Proving the ground-state spin of a six-site cluster with 10 bonds as the repulsion varies

The six sites have one orbital each, and the 10 bonds are 1–2–3–4–5–6, 1–4, 2–5, 2–6, 3–6 and 4–6. The Hamiltonian is H = −t Σ hᵢⱼ + U Σ nᵢ↑nᵢ↓, where hᵢⱼ = Σσ (c†ᵢσ cⱼσ + h.c.) hops along a bond. Here t = 1, so energies are in units of t.

E(S) is the finite model's lowest energy with seven electrons and total spin S. Which spin is lowest at each point of 6 ≤ U ≤ 16?

Lower bounds are rounded down, intervals where the spin is proved are rounded inwards, and those that contain a crossing outwards. Percentages come from the printed intervals.

The one-electron levels are −3.461, −0.349, 0 (twice), 1.339 and 2.471, so seven free electrons leave an open shell, with three in the two orbitals at 0. Values on a grid prove nothing in between, but each E is a minimum of functions linear in U, and so is concave. It therefore lies above the chord through any two lower bounds, between their points, and below the straight line ⟨H(U)⟩ of any one trial state, whose slope is that state's number of doubly occupied sites. The lower bounds below come from verified Cholesky factorizations (the numbers of multiplets are 210 for S = 1/2 and 84 for S = 3/2; 0.09 s in all), and the lines from the lowest state at each point, rounded upwards.

U | E(1/2) ≥ | line above E(1/2) | E(3/2) ≥ | line above E(3/2) | other spins ≥
6 | 1.6107 | −5.6043 + 1.2026U | 1.8890 | −4.8674 + 1.1261U | 2.5391
10 | 6.1446 | −4.727 + 1.0872U | 6.2010 | −4.2737 + 1.0475U | 6.5391
12 | 8.2927 | −4.4612 + 1.0629U | 8.2800 | −4.1143 + 1.0329U | 8.5391
16 | 12.4851 | −4.1034 + 1.0368U | 12.3782 | −3.9146 + 1.0184U | 12.5391

The lines above E(3/2) from U = 12 and 16 meet at U ≈ 13.7724, at a height of 10.1112. The nearest rival chord, under E(1/2), is at 10.1504 there and clears both ends too, so S = 3/2 on that whole interval. Between U = 10 and 12, the chord under E(3/2) minus the line −4.727 + 1.0872U above E(1/2) goes from 0.0560 to −0.0394, which gives S = 1/2 from 10 up to 11.174. Between U = 12 and 10, the chord under E(1/2) minus the line −4.1143 + 1.0329U above E(3/2) goes from 0.0122 to −0.0701, which gives S = 3/2 from 12 down to 11.71. The points were chosen one at a time, each near the middle of a long stretch that was still open. Using every interval's chords and the lines from its two ends, they decide this much:

point added | proved | share of the range left open
6 and 16 | S = 1/2 on (6, 7.8); S = 3/2 on (14.48, 16) | 67%
12 | S = 1/2 on (6, 8.02); S = 3/2 on (11.85, 16) | 38%
10 | S = 1/2 on (6, 11.41); S = 3/2 on (11.71, 16) | 3.0%

The doublet and the quartet cross somewhere in 11.41 ≤ U ≤ 11.71. At U = 12 their lines' slopes are 1.0629 and 1.0329, so raising U favours the quartet.